The Hartree–Fock weight in nitryl fluoride, from energy moments

Nitryl fluoride, O₂NF, is planar (yz), with N–F in that order along the twofold axis z. It has N–O = 1.18 Å, N–F = 1.46 Å and ∠ONF = 112°. Ĥ is the Coulomb Hamiltonian of 24 electrons (8 more are frozen) in 14 orbitals: 4a₁² 5a₁² 2b₂² 6a₁² 7a₁² 1b₁² 3b₂² 4b₂² 2b₁² 8a₁² 5b₂² 1a₂² of Hartree–Fock (RHF) in cc-pVDZ, and the lowest 2 of the 4 virtual combinations closest to the STO-3G space. Its rounded integrals define a finite-basis problem, not the continuum one. Energies are in mEh, with totals counted from E(RHF) = −303.430 Eh. The Fock levels are 4a₁ −1760 (39% on N), 5a₁ −1607 (65% on F), 2b₂ −1531 (64% on O), 6a₁ −972 (51% on O), 7a₁ −859 (58% on O), 1b₁ −837 (49% on N), 3b₂ −820 (76% on O), 4b₂ −709 (84% on F), 2b₁ −682 (81% on F), 8a₁ −581 (66% on O), 5b₂ −567 (93% on O), 1a₂ −534 (100% on O), 3b₁ 101 (51% on O) and 9a₁ 209 (47% on N). Percentages are uncertified weights of orbitals on sets of like atoms and, below, of vectors in excitations i → a of the RHF determinant (only the largest are listed).

ψ is the lowest of 861 ¹A₁ states (in C₂v), with energy E₀. Bound w = |⟨Φ|ψ⟩|², for the RHF determinant Φ, from its Lanczos coefficients a_k (diagonal) and b_k, which encode its energy moments, and a sharp floor under the second level. Bounds are rounded outwards. Widths are taken from the printed bounds; other table entries, intermediate steps and diagnostics use unrounded values.

As exceptions, (V/D)², the share of the variance and the share of the slack come from the printed numbers.

The second ¹A₁ level (58% 2b₁ → 3b₁), rounded down, is β = 228. A verified Cholesky factorization of Ĥ − β plus a rank-one term proves that only ψ lies below it (this step needs the whole matrix, and is not timed below). So w is Φ's whole weight below 228. These are the heaviest excitations in ψ, each with the norm V and mean energy D of its part of ĤΦ, and the first-order weight (V/D)² (all uncertified):
excitation | coupling V | energy D | (V/D)² | weight in ψ
1a₂² → 3b₁² | 149 | 725 | 0.042 | 0.027
8a₁² → 9a₁² | 115 | 1066 | 0.012 | 0.011
5b₂ 1a₂ → 3b₁ 9a₁ | 98 | 1026 | 0.0091 | 0.0076
2b₁ 8a₁ → 3b₁ 9a₁ | 88 | 1022 | 0.0074 | 0.0064
1b₁² → 3b₁² | 112 | 1170 | 0.0092 | 0.0044

Their V² make up 42% of the variance, b₁² = 392.20². With a₁ = 0, Cantelli's inequality gives w ≥ 228²/(228² + 392.20²) ≈ 0.252. Next, a₂ = 1633.54, so the Ritz values are 816.77 ∓ √(816.77² + 392.20²) = −89.28 and 1722.82. As E₀ is below the first, averaging (Ĥ − 1722.82)² in Φ gives w ≤ (392.20² + 1722.82²)/1812.10² ≈ 0.951 (Gauss). For the other side, the pivots of the Lanczos matrix minus β start from d₁ = −228, with d₂ = 1633.54 − 228 + 392.20²/228 = 2080.2. Closing the chain with a* = β + b₂²/d₂ = 228 + 852.31²/2080.2 = 577.2 makes β an eigenvalue, with the levels −180, 228 and 2162.8 (Gauss–Radau) and the lowest eigenvector (1, −0.4591, 0.5167). No spectrum with these moments has less weight below β (Chebyshev–Markov–Stieltjes), so w ≥ 1/(1 + 0.4591² + 0.5167²) ≈ 0.676.

Repeating this for 10 steps (3 ms to find a_k and b_k), the lowest levels also enclose E₀ (Lehmann, Ritz). The last column uses the uncertified w = 0.90584:
k | a_k | b_k | d_k | a* | E₀ ≥ | E₀ ≤ | w ≥ | w ≤ | width/(1 − w)
1 | 0 | 392 | −228 | −447 | −674.7 | 0 | 0.252 | 1 | 7.9
2 | 1634 | 852 | 2080 | 577 | −180.1 | −89.2 | 0.676 | 0.951 | 2.9
3 | 2444 | 1197 | 1867 | 996 | −128.1 | −105.7 | 0.829 | 0.926 | 1.0
4 | 3184 | 1541 | 2188 | 1314 | −116.6 | −109.8 | 0.879 | 0.916 | 0.39
5 | 3417 | 1735 | 2103 | 1660 | −113.8 | −111.2 | 0.894 | 0.911 | 0.18
6 | 3583 | 1395 | 1923 | 1240 | −112.64 | −111.83 | 0.9017 | 0.9076 | 0.063
7 | 3479 | 1853 | 2238 | 1761 | −112.31 | −112.00 | 0.9041 | 0.9067 | 0.028
8 | 4040 | 1592 | 2279 | 1341 | −112.17 | −112.06 | 0.90525 | 0.90620 | 0.010
9 | 2852 | 1276 | 1512 | 1305 | −112.132 | −112.097 | 0.90561 | 0.90598 | 0.0039
10 | 3207 | 1515 | 1903 | 1434 | −112.118 | −112.105 | 0.90576 | 0.90590 | 0.0015

At k = 3, 79% of the slack is in the lower bound, whose spectrum puts 0.12 at 228. The true second level has 0.00061, and the heaviest excited levels have 0.014 at 437 (29% 8a₁ → 9a₁), 0.0089 at 686 (19% 6a₁ → 9a₁) and 0.013 at 1056 (21% 1b₁² → 3b₁²), uncertified. Lowering β to 58 or −44 would leave w ≥ 0.652 or 0.231. Knowing E₀ = −112.11 would give Eckart's w ≥ 228/340.11 ≈ 0.670, and Gordon's w ≤ 1/(1 + (112.11/392.20)²) ≈ 0.925, and then [0.865, 0.912] at k = 2, [0.895, 0.908] at k = 3 and [0.9025, 0.9066] at k = 4.

Varying N–O, with new orbitals each time:
N–O | b₁ | a₂ | b₂ | β | w ≥ (Cantelli) | w at k = 2 | w later | heaviest excitation
1.00 Å | 391 | 1943 | 882 | 379 | 0.484 | [0.829, 0.964] | [0.9370, 0.9416] at k = 5 | 1.3% 1a₂² → 3b₁²
1.18 Å | 392 | 1634 | 852 | 228 | 0.252 | [0.676, 0.951] | [0.9041, 0.9067] at k = 7 | 2.7% 1a₂² → 3b₁²
1.40 Å | 378 | 1478 | 846 | 134 | 0.111 | [0.507, 0.946] | [0.8716, 0.8763] at k = 8 | 3.9% 1a₂² → 3b₁²
1.60 Å | 318 | 1399 | 849 | 100 | 0.090 | [0.433, 0.956] | [0.8415, 0.8445] at k = 11 | 3.4% 2b₁ → 3b₁
1.90 Å | 212 | 1546 | 737 | 104 | 0.193 | [0.632, 0.983] | [0.9219, 0.9256] at k = 11 | 2.5% 4b₂ 1a₂ → 3b₁ 9a₁

So w is lower at 1.60 Å than at any other value shown.